Density-matrix bounds for triplet ZnSe as its bond stretches, (8e, 8o)

The bond length is set to r = 2, 2.39, 2.9, 3.5, 4.1, 4.8 and 6 Å. At each point H is the Coulomb Hamiltonian of 8 electrons in the 8 natural orbitals of a ³B₂ CASSCF/def2-SVP solution, with 28 inner orbitals (14 a₁, 2 a₂, 6 b₁, 6 b₂) kept full. This finite model is defined by its integrals in double precision, and its lower bounds say nothing about the continuum.

Orbitals at 2.39 Å (C2v labels; main atomic weights; outer means beyond the valence shells):
1 (a₁): mainly s (σ); Se 4s 81%, Zn 4s 10%
2 (b₁): Se 4pπ
3 (a₁): σ; Se 4p 66%, Zn 4s 17%
4 (a₁): σ*; Zn 4s 66%, Se 4p 17%
5 (b₂): Se 4pπ
6 (a₁): partly outer σ
7 (b₁), 8 (b₂): outer Se dπ

E(r) is H's lowest triplet eigenvalue, in millihartree (mEh) from −4177.105 hartree. The correlation energy will mean its depth below Φ, the high-spin determinant of these orbitals with most weight in that state. How do the lower bounds hold up along this path, and what do they prove about its shape?

Energy bounds are rounded outwards (lower ones down, upper ones up). The gaps and percentages that follow come from the printed numbers.

⟨H⟩ is linear in the one- and two-electron density matrices (the moments), so its minimum under conditions that every state obeys is a lower bound, here certified in interval arithmetic. The minimizing moments are called the optimum. With annihilators a, occupations n = a†a and their total N, ⟨B†B⟩ ≥ 0 for any linear combination B of monomials aa (D), a†a† (Q) or a†a (G). For aaa (T1) or a†aa (T2), the three-electron terms cancel in ⟨B†B + BB†⟩ ≥ 0. With S_z = S = 1, the sum rules are ⟨X(N↑ − 5)⟩ = ⟨X(N↓ − 3)⟩ = ⟨XS₊⟩ = 0 for X = 1 or a†a.

Full CI gives the trial state Ψ (³B₂), which is numerically exact, so the gaps below are the lower bounds' own slack.
r | natural occupations | weight of Φ | correlation energy | E ≤
2 Å | 1.99 1.99 1.97 1.00 1.00 0.02 0.02 0.01 | 0.97 | 41.2 | 2.891
2.39 Å | 1.99 1.99 1.97 1.00 1.00 0.02 0.02 0.01 | 0.97 | 41.7 | −42.155
2.9 Å | 1.99 1.99 1.95 1.00 1.00 0.05 0.01 0.01 | 0.95 | 46.0 | −26.597
3.5 Å | 1.99 1.99 1.95 1.01 1.00 0.05 0.01 0.01 | 0.95 | 37.4 | −16.996
4.1 Å | 1.99 1.99 1.95 1.00 1.00 0.05 0.01 0.01 | 0.96 | 35.3 | −16.815
4.8 Å | 1.99 1.99 1.95 1.00 1.00 0.05 0.01 0.01 | 0.96 | 34.9 | −16.997
6 Å | 1.99 1.99 1.96 1.00 1.00 0.04 0.01 0.01 | 0.96 | 34.8 | −17.013

Lower bounds, with each gap as a share of the correlation energy:
r | DQ | DQG | DQG+T1 | DQG+T1+T2
2 Å | −185.8 (458%) | −5.94 (21%) | −1.02 (9.5%) | 2.745 (0.35%)
2.39 Å | −226.2 (441%) | −51.49 (22%) | −46.42 (10%) | −42.307 (0.36%)
2.9 Å | −183.0 (340%) | −40.06 (29%) | −32.60 (13%) | −26.801 (0.44%)
3.5 Å | −159.7 (382%) | −29.12 (32%) | −22.60 (15%) | −17.136 (0.37%)
4.1 Å | −166.7 (425%) | −27.64 (31%) | −21.54 (13%) | −16.889 (0.21%)
4.8 Å | −178.7 (463%) | −27.48 (30%) | −21.44 (13%) | −17.053 (0.16%)
6 Å | −201.2 (529%) | −27.43 (30%) | −21.37 (13%) | −17.067 (0.16%)
mean seconds | 0.3 | 0.5 | 0.9 | 7.5

Next is the DQG optimum, uncertified. An eigenvalue is the least value of a condition's mean square over B with coefficients of norm 1 (– if above −10⁻⁵). At every point another triplet is so close that the optimum may resemble a mixture of states.
r | DQG gap | largest difference from Ψ's occupations | T1 eigenvalue | T2 eigenvalue | gap closed by T1
2 Å | 8.831 | 0.34 | −0.0058 | −0.012 | 56%
2.39 Å | 9.335 | 0.32 | −0.0058 | −0.012 | 54%
2.9 Å | 13.463 | 0.38 | −0.011 | −0.018 | 55%
3.5 Å | 12.124 | 0.47 | −0.011 | −0.015 | 54%
4.1 Å | 10.825 | 0.57 | −0.011 | −0.014 | 56%
4.8 Å | 10.483 | 0.61 | −0.011 | −0.014 | 58%
6 Å | 10.417 | 0.61 | −0.011 | −0.014 | 58%

At 2.39 Å, Ψ has the leading weights |22211000⟩ 0.970, |21111110⟩ 0.0045, |22011200⟩ 0.0033 (digits are occupations of that point's natural orbitals, in order). The DQG optimum violates T1, for example on orbitals 2 [Se 4pπ] and 7 [outer Se dπ]. For B = a₇↑a₂↓a₂↑ (braces are anticommutators), {B†, B} = n₂↑n₂↓n₇↑ + (1−n₂↑)(1−n₂↓)(1−n₇↑) = 1 − n₂↑ − n₂↓ − n₇↑ + n₂↑n₂↓ + n₂↑n₇↑ + n₂↓n₇↑ has the mean 0.0023 in Ψ, but −0.0019 in that optimum. Alone, this inequality gives E ≥ −51.45, closing 0.4% of the gap.

That optimum also violates T2, for example on orbitals 2, 5 [Se 4pπ] and 7 [outer Se dπ]. For B = a†₅↓a₇↑a₂↑, {B†, B} = n₂↑(1−n₅↓)n₇↑ + (1−n₂↑)n₅↓(1−n₇↑) = n₅↓ − n₂↑n₅↓ + n₂↑n₇↑ − n₅↓n₇↑ has the mean 0.0021 in Ψ, but −0.0016 in that optimum. Alone, this inequality gives E ≥ −51.47, closing 0.2% of the gap.

At 2.9 Å, where the DQG gap is largest in mEh, Ψ has the leading weights |22211000⟩ 0.947, |22111100⟩ 0.027, |22011200⟩ 0.0064. The DQG optimum violates T1, for example on orbitals 1 [Se 4pπ], 3 [σ], 4 [σ*] and 5 [Se 4pπ]. Take B₁ = a₅↓a₄↑a₁↓ and B₂ = a₅↓a₃↑a₁↓.
rounded mean of | Ψ | DQG
{B₁†, B₁} = n₁↓n₄↑n₅↓ + (1−n₁↓)(1−n₄↑)(1−n₅↓) = 1 − n₁↓ − n₄↑ − n₅↓ + n₁↓n₄↑ + n₁↓n₅↓ + n₄↑n₅↓ | 0.003 | −0.001
{B₂†, B₂} = n₁↓n₃↑n₅↓ + (1−n₁↓)(1−n₃↑)(1−n₅↓) | 0.004 | −0.002
{B₁†, B₂} = [n₁↓n₅↓ − (1−n₁↓)(1−n₅↓)]a†₄↑a₃↑ = −(1 − n₁↓ − n₅↓)a†₄↑a₃↑ | 0.001 | 0.004
The last column's −0.002 for B₂ is already impossible, and the cross term makes it worse. For B = B₁ − B₂, ⟨B†B + BB†⟩ = −0.001 − 0.002 − 2×0.004 = −0.011, against 0.005 in Ψ. Alone, this 2×2 block gives E ≥ −39.88, closing 1.3% of the gap.

That optimum also violates T2, for example on orbitals 1, 5 [Se 4pπ] and 6 [Zn 4pσ]. For B = a†₆↑a₅↓a₁↓, {B†, B} = n₁↓n₅↓(1−n₆↑) + (1−n₁↓)(1−n₅↓)n₆↑ = n₆↑ + n₁↓n₅↓ − n₁↓n₆↑ − n₅↓n₆↑ has the mean 0.005 in Ψ, but −0.004 in that optimum. Alone, this inequality gives E ≥ −39.98, closing 0.6% of the gap.

At 6 Å, Ψ has the leading weights |22211000⟩ 0.961, |22011200⟩ 0.022, |11221010⟩ 0.0046. The DQG optimum violates T1, for example on orbitals 1 [Se 4pπ], 3 [Zn 4sσ] and 6 [Zn 4pσ]. For B = a₆↑a₃↓a₁↓, {B†, B} = n₁↓n₃↓n₆↑ + (1−n₁↓)(1−n₃↓)(1−n₆↑) = 1 − n₁↓ − n₃↓ − n₆↑ + n₁↓n₃↓ + n₁↓n₆↑ + n₃↓n₆↑ has the rounded mean 0.000 in Ψ, but −0.010 in that optimum. Alone, this inequality gains next to nothing.

One point's lower bound and another's upper bound enclose E(6 Å) − E(2.39 Å), which the trial energies put at 25.142.
conditions | at least | at most | width over that
DQG | −27.43 − (−42.155) = 14.725 | −17.013 − (−51.49) = 34.477 | 79%
DQG+T1 | −21.37 − (−42.155) = 20.785 | −17.013 − (−46.42) = 29.407 | 34%
DQG+T1+T2 | −17.067 − (−42.155) = 25.088 | −17.013 − (−42.307) = 25.294 | 0.82%
DQG proves that 2.39 Å is the lowest of these points in this orbital space, whereas DQ cannot rule out 2 Å, 2.9 Å, 3.5 Å, 4.1 Å, 4.8 Å or 6 Å.